Nucleation of superconductivity at a surface in a reversing magnetic field

The linearized Ginzburg–Landau operator H = −∂²/∂x² + (−i∂/∂y − A(x))² acts in the continuum half-plane, with ∂ψ/∂x = 0 at x = 0. The field B = A′ is 1 for 0 < x < 1, −1 for 1 < x < 1.5 and 1 for x > 1.5, and A(0) = 0. Enclose E, the bottom of the spectrum.

Bounds are rounded outwards (lower ones down, upper ones up), and the least values of G and the parabolas' minima are rounded down. Gaps come from the printed numbers.

Here A = x, −x + 2 and x − 1 in turn. For ψ = e^(iky)f(x), the potential for f is (A − k)², with lowest level E(k).

From above, take f = 63 − 4x − 4x² on 0 < x < 3.5, and 0 elsewhere.
x | ∫f² | ∫f′² | ∫Af² | ∫A²f²
0 to 1 | 53483/15 | 208/3 | 51107/30 | 116237/105
1 to 1.5 | 40103/30 | 296/3 | 8141/8 | 224649/280
1.5 to 3.5 | 27136/15 | 3584/3 | 9472/5 | 239488/105
The best k is ⟨A⟩ ≈ 0.68773, with energy 0.2030 + 0.6243 − 0.4730, so E ≤ 0.355.

At k = 0.7, for any continuous F, expanding ∫(f′ + Ff)² ≥ 0 bounds E(k) by the least of G = F′ − F² + (A − 0.7)².
x | F | G | least
0 to 0.25 | 0.04x | 0.53 − 1.4x + 0.9984x² | 0.242
0.25 to 0.5 | −0.04 + 0.2x | 0.6884 − 1.384x + 0.96x² | 0.236
0.5 to 0.75 | −0.08 + 0.28x | 0.7636 − 1.3552x + 0.9216x² | 0.265
0.75 to 1 | −0.08 + 0.28x | 0.7636 − 1.3552x + 0.9216x² | 0.265
1 to 1.25 | −0.12 + 0.32x | 1.9956 − 2.5232x + 0.8976x² | 0.244
1.25 to 1.5 | −0.17 + 0.36x | 2.0211 − 2.4776x + 0.8704x² | 0.257
1.5 to 1.75 | −0.35 + 0.48x | 3.2475 − 3.064x + 0.7696x² | 0.242
1.75 to 2 | −0.49 + 0.56x | 3.2099 − 2.8512x + 0.6864x² | 0.253
2 to 2.25 | −0.49 + 0.56x | 3.2099 − 2.8512x + 0.6864x² | 0.249
2.25 to 2.5 | −0.49 + 0.56x | 3.2099 − 2.8512x + 0.6864x² | 0.269
above 2.5 | −1.34 + 0.9x | 1.9944 − 0.988x + 0.19x² | 0.710
The boundary term has the right sign, as F(0) = 0 ≥ 0, so E(0.7) ≥ 0.236, against an uncertified estimate of 0.318.

Outside −2.5 ≤ k ≤ 3.5, |A − k| ≥ 2.5 for 0 ≤ x ≤ 1.5. Any zero of A − k then has 2.5 magnetic lengths of uniform field on each side. Cut out with Neumann ends, that oscillator starts above 0.98|B|, and the potential is higher everywhere else, so E(k) ≥ 0.98. In between, E(k) − k² is a minimum of functions linear in k, so it's concave and lies above its chords. Fine step potentials bound E(k) at each node:
k | E(k) ≥ | parabola below E back to the last node (rounded) | its minimum
−2.5 | 9.287 | – | –
0.3 | 0.429 | k² − 0.9636k + 0.6281 | 0.429 at 0.3
0.6 | 0.321 | k² − 1.2600k + 0.7170 | 0.321 at 0.6
0.7 | 0.317 | k² − 1.3400k + 0.7650 | 0.316 at 0.67
1 | 0.395 | k² − 1.4400k + 0.8350 | 0.316 at 0.72
1.3 | 0.575 | k² − 1.7000k + 1.0950 | 0.395 at 1
2.1 | 0.963 | k² − 2.9150k + 2.6745 | 0.550 at 1.46
3.5 | 0.999 | k² − 5.5743k + 8.2590 | 0.490 at 2.79
The weakest stretch, 0.6 to 0.7, gives E ≥ 0.316.

Finite elements at k = 0.673 give E ≤ 0.317365. Adding nodes where the bound is weakest, with each E(k) bounded to five places:
nodes | weakest k | lower | gap/max abs(B) | seconds
2 | 1.19 | −4.4 | 4.7 | 0.6
4 | 0.52 | 0.16 | 0.16 | 1
7 | 0.64 | 0.3142 | 0.0032 | 2
9 | 0.68 | 0.317299 | 6.6e-5 | 2
With 9 nodes, the parabolas stay above the unrounded upper bound outside [0.6, 0.7], so any minimizing k lies there.

At k = 0.673, ⟨x⟩ ≈ 1.02, ⟨(A − k)²⟩ ≈ 0.137 and E″ ≈ 1.6, and the regions hold 0.54473, 0.21244 and 0.24283 of the state (uncertified). The band dips at least 0.682 below the bulk Landau level 1.